Cutting planes from counting electrons and coupling spins: one C=N bond and two lone pairs of the molecule CCC(C)=NF with its C3–N–F angle at 180°

The molecule C₄H₈FN (SMILES CCC(C)=NF, with its heavy atoms numbered from the left), with its C3–N–F angle set to 180°. Bond lengths in Å: C3–N 1.26. We keep 8 electrons in 6 localized RHF/6-31G orbitals, and freeze the other 40. Filled in the mean field: 1 = σ(C3–N), 2 = p(N), 3 = p(F), 4 = π(C3–N). Empty: 5 = π*(C3–N), 6 = σ*(C3–N).

H = Σ h_pq E_pq + ½ Σ (pq|rs)(E_pq E_rs − δ_qr E_ps), where E_pq = a_p†a_q + b_p†b_q, and a and b annihilate up and down electrons. Our bounds are for this finite model, defined by these rounded integrals, with h_pq = h_qp, (pq|rs) = (qp|rs) = (rs|pq) and all others zero. Repulsion integrals under 2 were replaced by their mean field. All energies are in millihartree.
h11 = −4654, h22 = −3880, h33 = −3357, h44 = −3556, h55 = −3113, h66 = −3015, h12 = −31, h16 = 441, h23 = 11, h24 = 1, h34 = −104, h35 = 17, h45 = 567
(11|11) = 778, (11|22) = 614, (11|33) = 277, (11|44) = 568, (11|55) = 550, (11|66) = 706, (22|22) = 674, (22|33) = 331, (22|44) = 500, (22|55) = 473, (22|66) = 542, (33|33) = 908, (33|44) = 276, (33|55) = 271, (33|66) = 258, (44|44) = 509, (44|55) = 504, (44|66) = 542, (55|55) = 539, (55|66) = 566, (66|66) = 717
(12|12) = 91, (14|14) = 83, (15|15) = 35, (16|16) = 146, (24|24) = 22, (25|25) = 15, (26|26) = 35, (34|34) = 3, (35|35) = 14, (45|45) = 155, (46|46) = 33, (56|56) = 48
(11|16) = −75, (11|35) = −24, (11|45) = −67, (22|12) = 10, (22|16) = −131, (22|26) = −3, (22|34) = 13, (22|35) = −13, (22|45) = −139, (33|16) = −38, (33|26) = 2, (33|34) = 5, (33|35) = 83, (33|45) = −74, (44|12) = 3, (44|16) = −43, (44|34) = 2, (44|35) = −22, (44|45) = −50, (55|12) = 3, (55|16) = −8, (55|34) = −3, (55|35) = −26, (66|16) = −9, (66|34) = −5, (66|35) = −28
(12|26) = −46, (13|15) = −2, (13|46) = −2, (14|15) = −26, (14|24) = 2, (14|25) = −2, (14|36) = −3, (14|46) = −10, (14|56) = 56, (15|24) = −2, (15|46) = 32, (15|56) = −8, (16|26) = −2, (16|34) = −10, (16|35) = −5, (16|45) = 117, (23|24) = 2, (24|25) = −17, (34|45) = −17, (35|45) = −8, (36|56) = −3, (46|56) = 2

How far can a lower bound on the energy E of the lowest singlet be raised by linear inequalities that can be derived by hand, with no new matrix conditions? The variational 2-RDM (two-electron reduced density matrix) lower bound, or bootstrap, is a semidefinite program. Its unknowns are the one- and two-body moments (expectation values), and it minimizes ⟨H⟩ under conditions that the true state meets. The moments that it finds, the minimizer, need not be those of any state. They can be taken real, and averaged over spin rotations. We start with the sum rules ⟨N⟩ = 8, ⟨E_pq N⟩ = 8⟨E_pq⟩ and ⟨S²⟩ = 0, and with ⟨O†O⟩ ≥ 0 for every O that removes two electrons (the P condition), adds two (Q) or moves one (G). At each step we try several further conditions, and keep the cheapest that gains at least half as much as the best.

For orbital 1, say, n1 = E11, m1 = 2 − n1, S1 is its spin, and z1, s1 and d1 project on zero, single and double occupation. A configuration lists the number of electrons in each orbital. The upper bound comes from a trial state, here the lowest singlet eigenvector, at −18212.809. Its main configurations, with their weights rounded down, are 222200 95.9%, 222020 2.9%, 122111 0.74%, 022202 0.19%, 221120 0.05%, 222110 0.05%. Numbers are computed in floating point unless they are called proved. Proved bounds are rounded outwards. Unproved energies and gains can be off by 1 in their last digit, as we round them so that they add up. Working uses the printed numbers, an expectation value given without working uses the unrounded moments, and a 0 may be a small number rounded.

Step 1. P, Q and G give −18214.146, which leaves a gap of 1.337. We show a few of the moments, rounded, in units of 10⁻⁴. We mostly pick ones that differ a lot from the trial state's, or that a test below depends on.
moment | meaning | trial state | minimizer
n5 | electrons in π*(C3–N) | 689 | 728
z1 | σ(C3–N) empty | 23 | 25
z2 | p(N) empty | 4 | 8
m1n6 | holes in σ(C3–N) times electrons in σ*(C3–N) | 160 | 185
S1·S2 | spin correlation of σ(C3–N) and p(N) | 0 | 3
S1·S4 | spin correlation of σ(C3–N) and π(C3–N) | −35 | −46
E51E64 | electrons from σ(C3–N) to π*(C3–N) and from π(C3–N) to σ*(C3–N) | 45 | −85
Against the trial state, the minimizer changes the terms of H that move no electrons by +2.59. Among the others, it saves most on moving two electrons from σ(C3–N) and π(C3–N) to π*(C3–N) and σ*(C3–N) (−1.86), then a pair from π(C3–N) to π*(C3–N) (−0.89), then a pair from σ(C3–N) to σ*(C3–N) (−0.74).

To find the numbered tests, we scan thousands of simple inequalities at the minimizer, and pick a few that it breaks, favouring short ones with a large estimated gain.

(1) The spin of σ(C3–N) can couple to p(N) only while that holds one electron, and S1·S2 is −¾ in a singlet and ¼ in a triplet. So S1·S2 ≤ ¼ s2.
⟨¼ s2 − S1·S2⟩ = ¼(3) − 3 = −2.25, which is impossible. The trial state gives 0.1.

(2) X = n6 − m1, the electrons in σ(C3–N) and σ*(C3–N) less 2, takes integer values, so X² ≥ X.
⟨X⟩ = ⟨n6 − m1⟩ = 138 − 126 = 12
⟨X²⟩ = ⟨m1 + n6 + 2 z1 + 2 d6 − 2 m1n6⟩ = 126 + 138 + 2(25) + 2(30) − 2(185) = 4
⟨½X(X − 1)⟩ = ½(4) − ½(12) = −4, which is impossible. The trial state gives 10.2. Mixing in 4/14.2 ≈ 28% of the trial state would repair it, so alone it can close at most that much of the gap.

(3) W = S2·S5 − 3 S1·S2 vanishes unless p(N) has an unpaired electron. If only orbital 5 has one too, W ≥ −¾, and if only 1 has, W ≥ −¾. If both have, W is −½ in the quartet and ½ ± ½√13 in the doublets. So, rounding down, W ≥ −(11/8) s2.
⟨(11/8) s2 + S2·S5 − 3 S1·S2⟩ = (11/8)(3) + (−5) − 3(3) ≈ −9.9, which is impossible. The trial state gives 0.2.

A triangle inequality says that the probabilities of an occupation pattern on three spin orbitals and of its opposite have a nonnegative sum.
A condition's cost is its number of Lagrange multipliers: one for an equation or inequality, and r(r + 1)/2 for each spin block with r rows, which makes 2034 for P, Q and G. Its gain is the rise in the bound when we add it and solve again.
condition | cost | gain
(1) alone | 1 | 0.079
(2) alone | 1 | 0.028
(3) alone | 1 | 0.083
(2) for every choice of orbitals | 15 | 0.028
(1) for every choice of orbitals | 30 | 0.168
(3) for every choice of orbitals | 120 | 0.123
all triangle inequalities | 440 | 0.039
We keep (1) for every choice of orbitals, and the gap falls to 1.169.

Step 2. The unit is now 10⁻⁵.
moment | meaning | trial state | minimizer
z2 | p(N) empty | 45 | 69
m1n6 | holes in σ(C3–N) times electrons in σ*(C3–N) | 1597 | 1864
n5n6 | electrons in π*(C3–N) times electrons in σ*(C3–N) | 823 | 1188
S4·S5 | spin correlation of π(C3–N) and π*(C3–N) | −427 | −328
E51E64 | electrons from σ(C3–N) to π*(C3–N) and from π(C3–N) to σ*(C3–N) | 445 | −286

(4) X = m3 + n6 − m1 takes integer values, so X² ≥ X.
⟨X⟩ = ⟨m3 + n6 − m1⟩ = 75 + 1373 − 1266 = 182
⟨X²⟩ = ⟨m1 + m3 + n6 + 2 z1 + 2 z3 + 2 d6 − 2 m1m3 − 2 m1n6 + 2 m3n6⟩ = 1266 + 75 + 1373 + 2(252) + 2(5) + 2(307) − 2(6) − 2(1864) + 2(7) = 116
⟨½X(X − 1)⟩ = ½(116) − ½(182) = −33, which is impossible. The trial state gives 107. So alone it can close at most 33/140 ≈ 24% of the gap.

(5) An odd number of electrons in σ(C3–N), π(C3–N) and σ*(C3–N) leaves a net spin. With Y = m1 − m4 − n6 + 1 and T = S1 + S4 + S6, Y + 2Tz is odd, so its square is at least 1, and averaging over rotations gives 3Y² + 4T² ≥ 3.
⟨Y²⟩ = ⟨1 + 3 m1 − m4 − n6 + 2 z1 + 2 z4 + 2 d6 − 2 m1m4 − 2 m1n6 + 2 m4n6⟩ = 100000 + 3(1266) − 7057 − 1373 + 2(252) + 2(3141) + 2(307) − 2(995) − 2(1864) + 2(1056) = 99162
⟨T²⟩ = ⟨¾ s1 + ¾ s4 + ¾ s6 + 2 S1·S4 + 2 S1·S6 + 2 S4·S6⟩ = ¾(762) + ¾(774) + ¾(759) + 2(−392) + 2(−378) + 2(190) ≈ 561
⟨3Y² + 4T² − 3⟩ = 3(99162) + 4(561) − 300000 = −270, which is impossible. The trial state gives 1022. So alone it can close at most 270/1292 ≈ 21% of the gap.

(6) The spin of p(N) can't pair fully with π(C3–N) and π*(C3–N) at once. They have spin j ≤ 1, and its product with a spin ½ is at least −(j + 1)/2. So S2·(S4 + S5) ≥ −s2.
⟨s2 + S2·S4 + S2·S5⟩ = 35 + (−4) + (−40) = −9, which is impossible. The trial state gives 1.

condition | cost | gain
(4) alone | 1 | 0.029
(5) alone | 1 | 0.010
(6) alone | 1 | 0.012
(3) alone | 1 | 0.016
(4), (5) and (6) | 3 | 0.040
(4) for every choice of orbitals | 60 | 0.029
(5) for every choice of orbitals | 60 | 0.016
(6) for every choice of orbitals | 60 | 0.019
(3) for every choice of orbitals | 120 | 0.016
The last addition has cut the gain of (3) for every choice of orbitals from 0.123 to 0.016. We keep (4) alone, and the gap falls to 1.140.

Step 3.
moment | meaning | trial state | minimizer
d6 | σ*(C3–N) doubly occupied | 264 | 305
z2 | p(N) empty | 45 | 67
S2·S5 | spin correlation of p(N) and π*(C3–N) | 0 | −41
S4·S5 | spin correlation of π(C3–N) and π*(C3–N) | −427 | −331
E51E64 | electrons from σ(C3–N) to π*(C3–N) and from π(C3–N) to σ*(C3–N) | 445 | −137

(7) The spin of π*(C3–N) can couple to p(N) only while that holds one electron. So S2·S5 ≥ −¾ s2.
⟨¾ s2 + S2·S5⟩ = ¾(37) + (−41) = −13.25, which is impossible. The trial state gives 0.8.

(8) The spin of σ*(C3–N) can't pair fully with σ(C3–N) and π*(C3–N) at once. They have spin j ≤ 1. So S6·(S1 + S5) ≥ −s6.
⟨s6 + S1·S6 + S5·S6⟩ = 756 + (−384) + (−383) = −11, which is impossible. The trial state gives 3.2. So alone it can close at most 11/14.2 ≈ 77% of the gap.

condition | cost | gain
(7) alone | 1 | 0.010
(8) alone | 1 | 0.016
(7) and (8) | 2 | 0.019
(7) for every choice of orbitals | 30 | 0.010
(8) for every choice of orbitals | 60 | 0.018
(6) for every choice of orbitals | 60 | 0.018
(5) for every choice of orbitals | 60 | 0.001
We keep (8) alone, and the gap falls to 1.124.

In one more step we solve with 4 conditions, but the one that we would keep narrows the gap by under 1%. We stop without it.

Erdahl's T1 condition is ⟨O†O + OO†⟩ ≥ 0 for any sum O of products of three annihilators. The three-body terms cancel. T2 is like T1, but for products of a creator followed by two annihilators. T2′ extends T2 by letting each of its two squares add its own single annihilators, on any of the same orbitals, to O.
These three additions cost 32, and close 16% of the gap. Leaving out each addition in turn would lose 0.112, 0.032 and 0.016. For comparison, P, Q and G would leave 0.395 with all of T1 at a cost of 2695, or 0.005 with all of T2′ at a cost of 30201. On top of all of T2′, our inequalities would add next to nothing.

For the conditions that we kept, the Lagrange multipliers write H as a constant plus terms with nonnegative expectation values (a sum-of-squares certificate, too long to print). Rounding them and the trial state, checking in exact arithmetic and rounding the result outwards proves −18213.933 ≤ E ≤ −18212.808.
Evaluating the certificate in the trial state shows where the remaining gap is, rounded so as to add up: 0.038 in P, 0.172 in Q, 0.759 in G, 0.020 in (1) for every choice of orbitals, 0.128 in (4) and 0.007 in (8).